Three proposed lower bounds for He₂³⁺ at R = 0.3

In atomic units and in the continuum, h = −∇²/2 − 2/r₁ − 2/r₂, with the centres fixed 0.3 apart. E is its lowest level.
Test these claims.
(a) The 1s orbital of the first centre is that atom's exact ground state, so perturbing it to first order gives E ≥ −2 − 2·(1 − 1.6·e^(−1.2))/0.3.
(b) exp(−2r₁ − 2r₂) has the local energy −4 − 4·cos θ, with θ the angle at the electron. Where r₁ = r₂ = 0.3, θ = 60°, and the electron is mostly closer, so E ≥ −4 − 2.
(c) Each centre binds the electron by at most its own 1s energy, so E ≥ −2 − 2.

Final and intermediate bounds are rounded outwards (lower ones down, upper ones up) unless marked otherwise, with their coefficients and those of P rounded in the safe direction. The gap comes from the printed bounds.

1. A bound that holds. Put ξ = (r₁ + r₂)/0.3, η = (r₂ − r₁)/0.3, x = η² and ψ = (ξ + c)^σ·e^(−pξ)P(x), with σ = 1.2/(2p) − 1. Then hψ/ψ + 2p²/0.3² = (GP/P − f)/(2r₁r₂), where y = 1/(ξ + c),
f = σ[2pc + σ + 1 − 2(p(c² − 1) + cσ)y + (σ − 1)(c² − 1)y²] and GP = (1 − x)(p²P − 2P′ − 4xP″) + 4xP′.
By Barta's inequality, P > 0 and GP ≥ P·max f prove that h is at least −2p²/R², with R the distance between the centres. P comes from the power series, and a polynomial is nonnegative on [0, 1] if its coefficients' running sums are.
At p = 0.55, σ = 1.2/1.1 − 1 ≈ 0.090909, and c = 0.94 gives f ≤ 0.1932 − 0.0038y + 0.0097y² ≤ 0.1939 for 0 < y ≤ 1/1.94.
P = 1 + 0.054x has GP − 0.1939P = 0.0006 + 0.0273644x − 0.016335x², with running sums 0.0006, 0.0279644, 0.0116294.
So E ≥ −2·0.55²/0.3² = −121/18 ≥ −6.723.

2. A trial state. Take e^(−0.52ξ)Y with Y = 1 + 0.05η². The volume element is (ξ² − η²)dξ dη. So for charges Z₁ and Z₂ and a decay rate w in ξ, ⟨h⟩ = 2⟨w²(ξ² − 1) + (1 − η²)Y′²/Y² − R(Z₁ + Z₂)ξ − R(Z₁ − Z₂)η⟩/(R²⟨ξ² − η²⟩), with separate averages over ξ and η. The weight e^(−1.04ξ) on ξ > 1 gives ⟨ξ⟩ = 51/26 and ⟨ξ²⟩ = 1613/338. Also
Y² = 1 + 0.1η² + 0.0025η⁴ and (1 − η²)Y′² = 0.01η² − 0.01η⁴.
The weight Y² has mean 6203/6000 on |η| < 1, and gives ⟨η²⟩ = 14855/43421 and ⟨(1 − η²)Y′²/Y²⟩ = 8/6203. So
⟨h⟩ ≈ 2(0.52²·3.7722 + 0.0012897 − 1.2·1.9615)/(0.3²(4.7722 − 0.34212)), and ⟨h⟩ ≤ −6.684.

3. The claims.
(a) comes to −5.454 (rounded down), and is false: the trial state lies at least 1.23 below it. E is concave in the second charge, so its tangent is an upper bound.
(b) comes to −6, and is false: the trial state lies at least 0.684 below it. Barta's bound needs the least local energy anywhere, however unlikely the place. On the axis beyond either centre θ = 0, which gives −8.
(c) comes to −4, and is false: the trial state lies at least 2.684 below it. Each 1s energy uses the whole kinetic energy, and h has it only once.

Result: −6.723 ≤ E ≤ −6.684. The gap is 0.58% of the trial state's total binding, 6.684.